A Schur complement for Rydberg atoms with blockade on a graph of seven sites and nine bonds

The bonds ⟨ij⟩ are 1–2, 1–3, 1–4, 2–5, 3–5, 4–6, 4–7, 5–6, 5–7. Each atom is 0 or 1 (excited, at energy δ), and bonded atoms are never both excited. Each allowed flip has amplitude −g. Enclose the lowest eigenvalue E₀ for
  (a) g = 1; δ = 4
  (b) g = 1; δ = −1
  (c) g = 1; δ = 1

Bounds, including intermediate ones, are rounded outwards (lower ones down, upper ones up). Percentages come from the rounded numbers as printed.

(a) No off-diagonal element is positive, so by Perron–Frobenius some ground state is nonnegative and has every symmetry. Up to the site permutations (1 4)(2 6 3 7) and (2 3), the amplitudes (with their weights) are ψ₁ on 0000000 (1), ψ₂ on 1000000 (2), ψ₃ on 0100000 (4), ψ₄ on 0000100 (1), ψ₅ on 1000100 (2), ψ₆ on 1000010 (4), ψ₇ on 0110000 (2), ψ₈ on 0100010 (4), ψ₉ on 1000011 (2), ψ₁₀ on 0110010 (4), ψ₁₁ on 0110011 (1). The weight w counts the configurations that share an amplitude. H is symmetric for the squared norm Σ wψ², and ⟨H⟩ = Σ wψ(Hψ)/Σ wψ². On the amplitudes, H acts as
  (Hψ)₁ = −2ψ₂ − 4ψ₃ − ψ₄
  (Hψ)₂ = −ψ₁ + 4ψ₂ − ψ₅ − 2ψ₆
  (Hψ)₃ = −ψ₁ + 4ψ₃ − ψ₆ − ψ₇ − 2ψ₈
  (Hψ)₄ = −ψ₁ + 4ψ₄ − 2ψ₅
  (Hψ)₅ = −ψ₂ − ψ₄ + 8ψ₅
  (Hψ)₆ = −ψ₂ − ψ₃ + 8ψ₆ − ψ₉
  (Hψ)₇ = −2ψ₃ + 8ψ₇ − ψ₉ − 2ψ₁₀
  (Hψ)₈ = −2ψ₃ + 8ψ₈ − 2ψ₁₀
  (Hψ)₉ = −2ψ₆ − ψ₇ + 12ψ₉
  (Hψ)₁₀ = −ψ₇ − 2ψ₈ + 12ψ₁₀ − ψ₁₁
  (Hψ)₁₁ = −4ψ₁₀ + 16ψ₁₁

Single out ψ₁, which has the lowest diagonal entry. Call its index a, and write Hₐₖ for the coefficient of ψₖ in (Hψ)ₐ. The block Q of the other amplitudes has no positive off-diagonal element. So for any positive vector u, it exceeds the diagonal matrix of the ratios dₖ = (Qu)ₖ/uₖ by a sum of squares. Eliminating those amplitudes then proves H ≥ E, if E is below every dₖ and Σₖ HₐₖHₖₐ/(dₖ − E) ≤ Hₐₐ − E. With u = (1, …, 1) the ratios are 1, 0, 2, 6, 5, 3, 4, 9, 8, 12, and E = −2.49 passes:
  2/(1 + 2.49) + 4/(0 + 2.49) + 1/(2 + 2.49) ≤ 2.4023 ≤ 2.49.

With u = (3, 3, 3, 1, 1, 1, 1, 1, 1, 1) the ratios are 3, 8/3, 10/3, 2, 1, −1, 0, 9, 8, 12, and E = −1.59 passes:
  2/(3 + 1.59) + 4/(8/3 + 1.59) + 1/(10/3 + 1.59) ≤ 1.5786 ≤ 1.59.

For an upper bound, ψ = (23, 5, 5, 5, 1, 1, 1, 1, 0, 0, 0) has Hψ = (−35, −6, −7, −5, −2, −2, −2, −2, −3, −3, 0) and ⟨H⟩ = (−805 − 60 − 140 − 25 − 4 − 8 − 4 − 8)/(529 + 50 + 100 + 25 + 2 + 4 + 2 + 4) = −527/358 ≤ −1.4720. Second-order perturbation theory, Hₐₐ − Σₖ HₐₖHₖₐ/(Hₖₖ − Hₐₐ), gives −1/2 − 1 − 1/4 = −1.75, provably too low.

Hence −1.59 ≤ E₀ ≤ −1.4720, a gap of 8.0% of the trial energy's depth below the best unsymmetrized configuration (at 0). Numerically (uncertified) E₀ ≈ −1.4814, so the lower bound has 92% of the slack.

(b) Now
  (Hψ)₁ = −2ψ₂ − 4ψ₃ − ψ₄
  (Hψ)₂ = −ψ₁ − ψ₂ − ψ₅ − 2ψ₆
  (Hψ)₃ = −ψ₁ − ψ₃ − ψ₆ − ψ₇ − 2ψ₈
  (Hψ)₄ = −ψ₁ − ψ₄ − 2ψ₅
  (Hψ)₅ = −ψ₂ − ψ₄ − 2ψ₅
  (Hψ)₆ = −ψ₂ − ψ₃ − 2ψ₆ − ψ₉
  (Hψ)₇ = −2ψ₃ − 2ψ₇ − ψ₉ − 2ψ₁₀
  (Hψ)₈ = −2ψ₃ − 2ψ₈ − 2ψ₁₀
  (Hψ)₉ = −2ψ₆ − ψ₇ − 3ψ₉
  (Hψ)₁₀ = −ψ₇ − 2ψ₈ − 3ψ₁₀ − ψ₁₁
  (Hψ)₁₁ = −4ψ₁₀ − 4ψ₁₁

Single out ψ₁₁. With u = (4, 2, 4, 2, 1, 2, 6, 5, 3, 7) the ratios are −11/2, −11/2, −13/2, −4, −6, −13/2, −37/6, −32/5, −19/3, −37/7, and E = −6.75 passes:
  4/(−37/7 + 6.75) ≤ 2.7318 ≤ −4 + 6.75 = 2.75.

For an upper bound, ψ = (5, 2, 7, 1, 1, 3, 11, 10, 5, 15, 24) has Hψ = (−33, −14, −46, −8, −5, −20, −71, −64, −32, −100, −156) and ⟨H⟩ = (−165 − 56 − 1288 − 8 − 10 − 240 − 1562 − 2560 − 320 − 6000 − 3744)/(25 + 8 + 196 + 1 + 2 + 36 + 242 + 400 + 50 + 900 + 576) = −2279/348 ≤ −6.5488. Second-order perturbation theory gives −4 − 4 = −8, provably too low.

Hence −6.75 ≤ E₀ ≤ −6.5488, a gap of 7.9% of the trial energy's depth below the best unsymmetrized configuration (at −4). Numerically E₀ ≈ −6.5512, so the lower bound has 99% of the slack.

(c) Now
  (Hψ)₁ = −2ψ₂ − 4ψ₃ − ψ₄
  (Hψ)₂ = −ψ₁ + ψ₂ − ψ₅ − 2ψ₆
  (Hψ)₃ = −ψ₁ + ψ₃ − ψ₆ − ψ₇ − 2ψ₈
  (Hψ)₄ = −ψ₁ + ψ₄ − 2ψ₅
  (Hψ)₅ = −ψ₂ − ψ₄ + 2ψ₅
  (Hψ)₆ = −ψ₂ − ψ₃ + 2ψ₆ − ψ₉
  (Hψ)₇ = −2ψ₃ + 2ψ₇ − ψ₉ − 2ψ₁₀
  (Hψ)₈ = −2ψ₃ + 2ψ₈ − 2ψ₁₀
  (Hψ)₉ = −2ψ₆ − ψ₇ + 3ψ₉
  (Hψ)₁₀ = −ψ₇ − 2ψ₈ + 3ψ₁₀ − ψ₁₁
  (Hψ)₁₁ = −4ψ₁₀ + 4ψ₁₁

Single out ψ₁. With u = (1, …, 1) the ratios are −2, −3, −1, 0, −1, −3, −2, 0, −1, 0, and E = −4.33 passes:
  2/(−2 + 4.33) + 4/(−3 + 4.33) + 1/(−1 + 4.33) ≤ 4.1662 ≤ 4.33.

With u = (15, 19, 13, 6, 8, 11, 10, 5, 6, 4) the ratios are −7/15, −20/19, 1/13, −8/3, −23/8, −3, −3, −12/5, −17/6, −2, and E = −3.07 passes:
  2/(−7/15 + 3.07) + 4/(−20/19 + 3.07) + 1/(1/13 + 3.07) ≤ 3.0688 ≤ 3.07.

For an upper bound, ψ = (20, 8, 10, 6, 3, 4, 6, 5, 2, 3, 2) has Hψ = (−62, −23, −30, −20, −8, −12, −16, −16, −8, −9, −4) and ⟨H⟩ = (−1240 − 368 − 1200 − 120 − 48 − 192 − 192 − 320 − 32 − 108 − 8)/(400 + 128 + 400 + 36 + 18 + 64 + 72 + 100 + 8 + 36 + 4) = −638/211 ≤ −3.0236. Second-order perturbation theory gives −2 − 4 − 1 = −7, provably too low.

Hence −3.07 ≤ E₀ ≤ −3.0236, a gap of 1.5% of the trial energy's depth below the best unsymmetrized configuration (at 0). Numerically E₀ ≈ −3.0288, so the lower bound has 89% of the slack.